Slicing a planar region

(a) A particle is confined by hard walls to |x| < 1 and |y| < w/2, where w = 1/2 + x/8 − x²/4. Enclose the lowest eigenvalue E₀ of −∇².
(b) As in (a), with w = 1 + x/4 − x²/2.

Bounds are rounded outwards (lower ones down, upper ones up), and the constants 5.78 and 49/5 are rounded down. Gaps and percentages come from the rounded numbers as printed.

(a) As
  33/64 − w = 1/64 − x/8 + x²/4 = (1/4)(x − 1/4)² ≥ 0
the region fits in a rectangle, and E₀ ≥ π²(1/4 + 4096/1089) = 17473π²/4356 > 39.58. The region's area is 1 − 1/6 = 5/6, so by Faber–Krahn, with the unit disc's level above 5.78, E₀ ≥ 5.78π/(5/6) = 867π/125 > 21.79.

Each vertical slice costs at least π²/w², and π² > 49/5. So for any f(x) > 0, E₀ ≥ inf U with U = 49/(5w²) − f″/f.

f = (1 − x²)e^(x/2) has −f″/f = −(7 + x)/(4(x − 1)), and
  (1 − x)(4 + x − 2x²)²(U − 39) = 156/5 − 1486x/5 + 3491x²/4 − 1759x³/4 − 306x⁴ + 157x⁵ = (x − 1/5)²[(1 − x)[(1 + x)(1216/5 − 157x) + 38631/100] + 4911/250] + 16(x − 1/2)² + (15423/12500 + 97x/500) ≥ 0
so E₀ ≥ 39.

f = e^(3x/2 − 3x²) has −f″/f = 15/4 + 18x − 36x², and
  (4 + x − 2x²)²(U − 171/4) = 16/5 − 24x + 153x² − 402x³ + 312x⁴ + 216x⁵ − 144x⁶ = (x − 1/3)²(x − 1/6)²[(1 + x)(216 − 144x) + 220] + 751/405 ≥ 0
so E₀ ≥ 171/4 = 42.75.

The state g(x)√(2/w) cos(πy/w) has the energy ∫[g′² + π²g²/w² + (π²/12 + 1/4)g²w′²/w²] and the squared norm ∫g², if g(±1) = 0. For g = 2(1 + x)³(1 − x)²w = 1 + 5x/4 − 9x²/4 − 3x³ + 3x⁴/2 + 9x⁵/4 − x⁶/4 − x⁷/2,
  ∫g′² = 25/8 − 3/2 + 441/20 − 647/14 + 305/8 − 153/11 + 49/26 = 17824/5005
  ∫g²/w² = 8 − 8 + 16/5 + 16/7 − 8/3 + 8/11 = 4096/1155
  ∫g²w′²/w² = 1/8 − 1/8 + 9/20 − 31/28 + 31/24 − 63/88 + 2/13 = 1088/15015
  ∫g² = 2 − 47/24 + 9/40 + 59/28 − 91/36 + 117/88 − 35/104 + 1/30 = 39296/45045
so E₀ ≤ [17824/5005 + 272/15015 + π²(4096/1155 + 272/45045)]/(39296/45045) < 44.30.

So 42.75 ≤ E₀ ≤ 44.30, a gap of 3.5% of E₀ itself. Numerically (uncertified) E₀ ≈ 44.013. On the same scale the lower bounds 39.58, 21.79, 39.00 and 42.75 miss it by 10%, 50%, 11% and 2.9%, and the upper by 0.65%.

(b) As
  33/32 − w = 1/32 − x/4 + x²/2 = (1/2)(x − 1/4)² ≥ 0
the region fits in a rectangle, and E₀ ≥ π²(1/4 + 1024/1089) = 5185π²/4356 > 11.74. The region's area is 2 − 1/3 = 5/3, so by Faber–Krahn, with the unit disc's level above 5.78, E₀ ≥ 5.78π/(5/3) = 867π/250 > 10.89.

f = (1 − x²)e^(x/2) has −f″/f = −(7 + x)/(4(x − 1)), and
  (1 − x)(4 + x − 2x²)²(U − 227/20) = 16/5 − 48x + 1184x²/5 − 678x³/5 − 424x⁴/5 + 232x⁵/5 = (x − 1/10)²[(1 − x)[(1 + x)(1888/25 − 232x/5) + 13096/125] + 6896/625] + 16(x − 257/1000)² + 23/100 ≥ 0
so E₀ ≥ 227/20 = 11.35.

f = e^(3x/4 − 3x²/2) has −f″/f = 39/16 + 9x/2 − 9x², and
  (4 + x − 2x²)²(U − 195/16) = 4/5 − 6x + 153x²/4 − 201x³/2 + 78x⁴ + 54x⁵ − 36x⁶ = (x − 1/3)²(x − 1/6)²[(1 + x)(54 − 36x) + 55] + 751/1620 ≥ 0
so E₀ ≥ 195/16 > 12.18.

For g = (1 + x)²(1 − x)w = 1 + 5x/4 − 5x²/4 − 7x³/4 + x⁴/4 + x⁵/2,
  ∫g′² = 25/8 − 55/12 + 461/40 − 101/14 + 25/18 = 1336/315
  ∫g²/w² = 2 − 2/3 − 2/5 + 2/7 = 128/105
  ∫g²w′²/w² = 1/8 − 1/24 + 3/8 − 31/56 + 2/9 = 8/63
  ∫g² = 2 − 5/8 − 37/40 + 59/56 − 3/8 + 1/22 = 452/385
so E₀ ≤ [1336/315 + 2/63 + π²(128/105 + 2/189)]/(452/385) < 13.98.

So 12.18 ≤ E₀ ≤ 13.98, a gap of 13% of E₀ itself. Numerically (uncertified) E₀ ≈ 13.664. On the same scale the lower bounds 11.74, 10.89, 11.35 and 12.18 miss it by 14%, 20%, 17% and 11%, and the upper by 2.3%.